NH₆¹²⁺ as a centred hexagon, lowest π state: a two-sided bound from Temple's inequality, with the next level bounded by Sturmians

An electron moves around these fixed nuclei, with positions (x, y, z) in bohr:
  1: charge 7 at (0, 0, 0)
  2: charge 1 at (0.6, 0, 0)
  3: charge 1 at (0.3, 0.52, 0)
  4: charge 1 at (−0.3, 0.52, 0)
  5: charge 1 at (−0.6, 0, 0)
  6: charge 1 at (−0.3, −0.52, 0)
  7: charge 1 at (0.3, −0.52, 0)
E is the lowest level that is odd in z. In atomic units, without the constant repulsion between the nuclei, H = −∇²/2 + V, where V is the sum over the nuclei of −(charge)/(distance from the nucleus). The lowest such state is χ = z times a positive function, as it has no nodes beyond those that its symmetry forces. Since ∇²χ = 0, ∇²(χf) = χΔf, where Δf = ∇²f + 2∇χ·∇f/χ.
A variational calculation with many Gaussians gives E ≈ −13.894 (computed). It guides the search, but the proof does not rely on it. The task is to bound E from both sides, without a basis set. Proved bounds are rounded outwards at each step, and the window comes from the printed bounds.

Let E₁ be the next level among states that are odd in z and even in x and y, as the lowest one is. On these states (H − E)(H − E₁) ≥ 0, as no level lies between. For a trial state with mean ⟨H⟩ < E₁ and variance σ² = ⟨H²⟩ − ⟨H⟩², that gives
  ⟨H⟩ − σ²/(E₁ − ⟨H⟩) ≤ E ≤ ⟨H⟩ (Temple's inequality).
E₁ may be replaced by a proved lower bound that is still above ⟨H⟩, but not by a variational estimate, which is too high. So first bound E₁ from below.

Let T = (k² − ∇²)/2. By the Birman–Schwinger principle, H has as many levels below −k²/2 as −kT⁻¹V has eigenvalues above k. For one nucleus of charge Z, that operator's eigenvalues are Z/n, and its eigenfunctions are the Sturmians of shell n, which are hydrogen-like orbitals that all have the exponent k. Keep the shells n ≤ N on each nucleus, and raise its other eigenvalues to Z/(N + 1). In the inner product ⟨f|T|g⟩, that gives
  −kT⁻¹V ≤ C + F,
where the number C is the sum of Z/(N + 1) over the nuclei, and F is the sum of Z(1/n − 1/(N + 1)) times the projection on each shell that is kept. F has finite rank, so its eigenvalues are those of a small matrix of the Sturmians' overlaps. These are polynomials times exponentials, such as (1 + kR) exp(−kR) for two 1s Sturmians a distance R apart. If C plus F's second largest eigenvalue on these states is at most k, then E₁ ≥ −k²/2. Each step tries one more shell on each group of nuclei, up to N = 3, and keeps the best if it gains enough. Here are the smallest such k, rounded up, as shells are added, where N is listed for the groups of nuclei {1} and {2, 3, 4, 5, 6, 7}:
  N | size of the matrix | C | k | F's two largest eigenvalues | −k²/2, rounded down
  2, 2 | 3 | 4.333 | 4.5 | 1.363, 0.160 | −10.2
  3, 2 | 4 | 3.750 | 4.42 | 1.951, 0.669 | −9.8
  2, 3 | 8 | 3.833 | 4.08 | 1.769, 0.241 | −8.4 (kept)
One more step, not shown, raises the bound by less than 5% of its distance from the computed E, so it is not kept. At k = 4.08, the condition was verified in interval arithmetic, which proves E₁ ≥ −8.4.

Terms that are alike share a coefficient, and are written as sums:
  Σ is over all the nuclei
  Σ_K is over the pairs (1, 2), (1, 3), (1, 4), (1, 5), (1, 6) and (1, 7), 0.60 apart
  Σ_L is over the pairs (2, 3), (2, 7), (3, 4), (4, 5), (5, 6) and (6, 7), 0.60 apart
Inside a sum, a is the electron's distance from the first nucleus and b from the second. So |∇a| = 1 and Δa = 4/a, and c = ∇a·∇b is the cosine of the angle between the directions to the two nuclei. Also r² = x² + y² + z².

Now take ψ = χP, with P a combination of Slater-like functions, so that Hψ = χ(VP − ΔP/2). The variance is the mean square of Hψ/ψ − ⟨H⟩, the deviation of the local energy. The tables of regions show where that is large, but do not steer the search. Each round scans a fixed list of functions, with exponents and constants sized from the variational calculation, skipping any that are nearly combinations of those in use. Of the candidates that do not raise ⟨H⟩ too far, it keeps the one that gives the least σ². The others shown are sampled afterwards, favouring a low σ² or ⟨H⟩ but leaving out near-ties with the one kept. These rounds are only computed, and the last state is then treated rigorously.

Using the computed E, draw an exponent at random near 0.9√(−2E), and round it. Start with equal orbitals on all the nuclei, P = Σ(exp(−4.5a)).
Then ⟨H⟩ ≈ −11.9 and σ² ≈ 33. Temple's correction is about 33/3.5 ≈ 9.4.

Round 1. The variance comes from these regions:
  region | probability | share of σ² | mean deviation there
  within 0.2 of nucleus 1 | 1% | 3% | −14
  within 0.2 of nucleus 2, 3, 4, 5, 6 or 7 | 2% | 42% | 23
  in between | 93% | 55% | −0.4
  over 1 from every nucleus | 4% | under 0.5% | −0.5
Some of the candidates have these Laplacians:
  f = Σ_K(exp(−4.5a)/(2 + b)), Δf = Σ_K((−18/(a(2 + b)) + 20.25/(2 + b) − 4/(b(2 + b)²) + 9c/(2 + b)² + 2/(2 + b)³) exp(−4.5a)).
  f = Σ_K(exp(−2.25a − 2.25b)/(a + b)), Δf = Σ_K((−9/(a(a + b)) − 9/(b(a + b)) + 10.125(1 + c)/(a + b) − 4/(a(a + b)²) − 4/(b(a + b)²) + 9(1 + c)/(a + b)² + 4(1 + c)/(a + b)³) exp(−2.25a − 2.25b)).
  f = Σ_K(exp(−3.6a − 0.9b)), Δf = Σ_K((−14.4/a − 3.6/b + 0.81(17 + 8c)) exp(−3.6a − 0.9b)).
With the coefficients that minimize σ² for each of the 83 candidates, the results include:
  function | its coefficient | ⟨H⟩ | σ²
  Σ_L(exp(−4.5b)/(2 + a) + exp(−4.5a)/(2 + b)) | −1.2 | −13.349 | 6.21
  Σ_K(exp(−4.5a)/(2 + b)) | 8.9 | −13.822 | 3.16
  Σ_K(exp(−2.25a − 2.25b)/(a + b)) | 12 | −13.360 | 17.1
  Σ_K(exp(−3.6a − 0.9b)) | 31 | −13.875 | 0.177
Keep Σ_K(exp(−3.6a − 0.9b)). Rounded, P = Σ(exp(−4.5a)) + 30 Σ_K(exp(−3.6a − 0.9b)).
Then ⟨H⟩ ≈ −13.875 and σ² ≈ 0.18. Temple's correction is about 0.18/5.5 ≈ 0.033.

Round 2. The variance comes from these regions:
  region | probability | share of σ² | mean deviation there
  within 0.2 of nucleus 1 | 2% | 9% | 0.7
  within 0.2 of nucleus 2, 3, 4, 5, 6 or 7 | 1% | 1% | −0.5
  in between | 94% | 67% | −0.05
  over 1 from every nucleus | 3% | 23% | 1.2
Some of the candidates have these Laplacians:
  f = Σ_K(b² exp(−4.5a)), Δf = Σ_K((10 − 18b²/a + 20.25b² − 18bc) exp(−4.5a)).
  f = z² exp(−6√(0.2 + r²)), Δf = (6 + 36r²z²/(0.2 + r²) + 6r²z²/((0.2 + r²)√(0.2 + r²)) − 54z²/√(0.2 + r²)) exp(−6√(0.2 + r²)).
  f = z² exp(−4.5√(1 + r²))/(1 + r²), Δf = (6/(1 + r²) − 40.5z²/((1 + r²)√(1 + r²)) − 18z²/(1 + r²)² + 20.25r²z²/(1 + r²)² + 22.5r²z²/((1 + r²)²√(1 + r²)) + 8r²z²/(1 + r²)³) exp(−4.5√(1 + r²)).
  f = Σ_K(exp(−7.5a − 7.5b)), Δf = Σ_K((−30/a − 30/b + 112.5(1 + c)) exp(−7.5a − 7.5b)).
  f = Σ_K(b exp(−4.5a)), Δf = Σ_K((4/b − 18b/a + 20.25b − 9c) exp(−4.5a)).
With the coefficients that minimize σ² for each of the 82 candidates, the results include:
  function | its coefficient | ⟨H⟩ | σ²
  Σ_K(b² exp(−4.5a)) | −3.3 | −13.8926 | 0.0542
  z² exp(−6√(0.2 + r²)) | −110 | −13.8820 | 0.143
  Σ_L(exp(−4.5b)/(2 + a) + exp(−4.5a)/(2 + b)) | −1.4 | −13.8879 | 0.0614
  z² exp(−4.5√(1 + r²))/(1 + r²) | −350 | −13.8887 | 0.0865
  Σ_K(exp(−7.5a − 7.5b)) | −12 | −13.8749 | 0.174
  Σ_L(exp(−4.5b)/(0.5 + a) + exp(−4.5a)/(0.5 + b)) | −0.61 | −13.8872 | 0.0827
  Σ_K(b exp(−4.5a)) | −11 | −13.8920 | 0.0407
Keep Σ_K(b exp(−4.5a)). Rounded, P = Σ(exp(−4.5a)) + 56 Σ_K(exp(−3.6a − 0.9b)) − 11 Σ_K(b exp(−4.5a)).
Then ⟨H⟩ ≈ −13.8919 and σ² ≈ 0.041. Temple's correction is about 0.041/5.5 ≈ 0.0075.
One more round finds a smaller σ², but it is below the search's preset floor on σ², so that state is not kept, and the search stops.

For the last state kept, integration with interval arithmetic on boxes, with separate bounds at the nuclei and far away, gives −13.89255 ≤ ⟨H⟩ ≤ −13.89132 and σ² ≤ 0.0411. Temple's correction is at most 0.0411/5.49 ≤ 0.00749, which proves −13.90004 ≤ E ≤ −13.89132, a window of 0.0087.